60 bosons on Haldane's sphere at 2l = 17 with Coulomb repulsion

N = 60 bosons share the 18 orbitals of one Landau level on a sphere, a finite shell with l = 17/2. That is one flux quantum below the value 2l = (1/3) N − 2 of the Read–Rezayi ν = 3 state. With n_m the number of pairs of angular momentum 2l − m (m even), and Haldane's pseudopotentials V_m as coefficients,
H = 0.9344 n₀ + 0.3608 n₂ + 0.2714 n₄ + 0.2314 n₆ + 0.2087 n₈ + 0.1945 n₁₀ + 0.1855 n₁₂ + 0.1799 n₁₄ + 0.177 n₁₆.
These are the rounded values for 1/r (in units of e²/εℓ) in the n = 0 Landau level, with r the chord in magnetic lengths ℓ and radius √(17/2). There is no neutralizing background. Bound the ground-state energy E.

Bounds are rounded outwards (lower ones down, upper ones up), and the certificate's constant down. Gaps come from the printed numbers.

The 9 numbers n_m ≥ 0 sum to 1770. Spread evenly over the pair states they give 696.12, the mean energy of all 4.9×10¹⁶ states. The occupations 6 0 0 0 20 0 0 0 0 0 0 22 0 0 0 0 12 0 of the L_z orbitals give E ≤ 609.63. An unrestricted condensate (0.2 s) gives E ≤ 614.78. Gaps to the best upper bound are given as shares of the 86.49 gained below that mean.

Minimizing ⟨H⟩ over mean n_m, under conditions that every state obeys, bounds E from below. The rank-k density multipole has the square G_k = 60 + 2 Σ R_k(m) n_m ≥ 0, where the 6j symbol in R_k(m) = 18(−1)^m{17/2 17/2 17−m; 17/2 17/2 k} makes it a polynomial in x = (17 − m)(18 − m)/161.5 − 1: R₁ = x, R₂ = (969 x² + 6 x − 323)/640.
With G₁ alone, the minimum 447.47 has n₄ = 947.4 and n₆ = 822.6, where R₁ ≈ 0.127, −0.183 and G₁ = 0. Dually, with rounded multipliers, every V_m ≥ 0.2550 + 0.1292 R₁, and Σ R_k n_m ≥ −30, so E ≥ 1770·0.2550 − 30·0.1292 ≥ 447.47.
With G₁ and G₂ alone, the minimum 494.76 has n₂ ≈ 609.65, n₄ ≈ 735.40 and n₁₆ ≈ 424.94, where R₂ ≈ −0.142, −0.479, 0.963 and G₁ = G₂ = 0. Dually, again with rounded multipliers, every V_m ≥ 0.2838 + 0.1799 R₁ + 0.0736 R₂, so E ≥ 1770·0.2838 − 30·0.2535 ≥ 494.72.
With G₁, …, G₃ alone, the minimum 549.07 has n₀ ≈ 87.16, n₂ ≈ 821.15, n₈ ≈ 264.93 and n₁₀ ≈ 596.75, where R₃ ≈ 0.511, −0.452, 0.454, 0.296 and G₁ = G₂ = G₃ = 0.
With G₁, …, G₄ alone, the minimum 581.86 has n₀ ≈ 164.90, n₂ ≈ 612.40, n₆ ≈ 229.40, n₈ ≈ 588.28 and n₁₆ ≈ 175.03, where R₄ ≈ 0.325, −0.325, 0.283, −0.175, 0.876 and G₁ = G₂ = G₃ = G₄ = 0.
Each row gives the bound, and the multipole that its minimum violates most, both from unrounded n_m.
conditions | E ≥ | gap | worst multipole | time
G_k, k ≤ 1 | 447.47 | 187% | G₂ = −1598 | <1 ms
G_k, k ≤ 2 | 494.76 | 133% | G₃ = −1580 | <1 ms
G_k, k ≤ 3 | 549.07 | 70% | G₄ = −1032 | <1 ms
G_k, k ≤ 4 | 581.86 | 32% | G₅ = −545 | <1 ms
G_k, k ≤ 5 | 587.79 | 25% | all ≥ 0 | <1 ms
Onsager's choice, subtracting the potential's own multipole expansion, gives 578.35 (gap 36%).

A rounded certificate for the full linear program subtracts
0.1592 G₁ + 0.1287 G₂ + 0.0857 G₃ + 0.0415 G₄ + 0.0113 G₅
from H, leaving the constant −25.584000 and pair energies ≥ 0.346477. So E ≥ 1770·0.346477 − 25.584000 ≥ 587.68. The best trial state's excess of 21.95 over that sits, by unrounded values, in G₁ (29%), G₂ (29%), G₃ (20%), G₄ (11%), n₄ (6%) and G₅ (4%), with the other 1% in smaller terms. The unrounded certificate, which isn't printed, proves the stronger 587.79.

In all, 587.79 ≤ E ≤ 609.63, with the lower bound from the unrounded certificate.

The mean n_m at each optimum, and the structure factor from all the unrounded n_m (uncertified):
m | x | spread evenly | linear program | best trial
0 | 0.89 | 362.28 | 180.34 | 219.76
2 | 0.49 | 320.88 | 552.40 | 476.85
4 | 0.13 | 279.47 | 0 | 122.46
6 | −0.18 | 238.07 | 532.69 | 392.10
8 | −0.44 | 196.67 | 151.60 | 198.78
10 | −0.65 | 155.26 | 0 | 65.28
12 | −0.81 | 113.86 | 280.86 | 190.48
14 | −0.93 | 72.46 | 72.11 | 101.77
16 | −0.99 | 31.05 | 0 | 2.53
G_k/60 for k = 1, …, 12, linear program: 0, 0, 0, 0, 0, 1.35, 16.42, 7.52, 0.01, 2.06, 0.71, 6.19.
Best trial: 0.66, 0.82, 0.84, 1.00, 1.39, 2.92, 11.62, 5.30, 2.96, 2.63, 2.41, 4.92.

Adding ⟨H⟩ ≤ 609.63 and extremizing each quantity proves that every ground state has 180.33 ≤ ⟨n₀⟩ ≤ 239.08, 245.21 ≤ ⟨n₂⟩ ≤ 581.07, ⟨G₇⟩ ≤ 994.03 and G₁ ≤ 137.3. As L(L + 1) = 80.75 G₁, its angular momentum is L ≤ 104, out of a possible 510.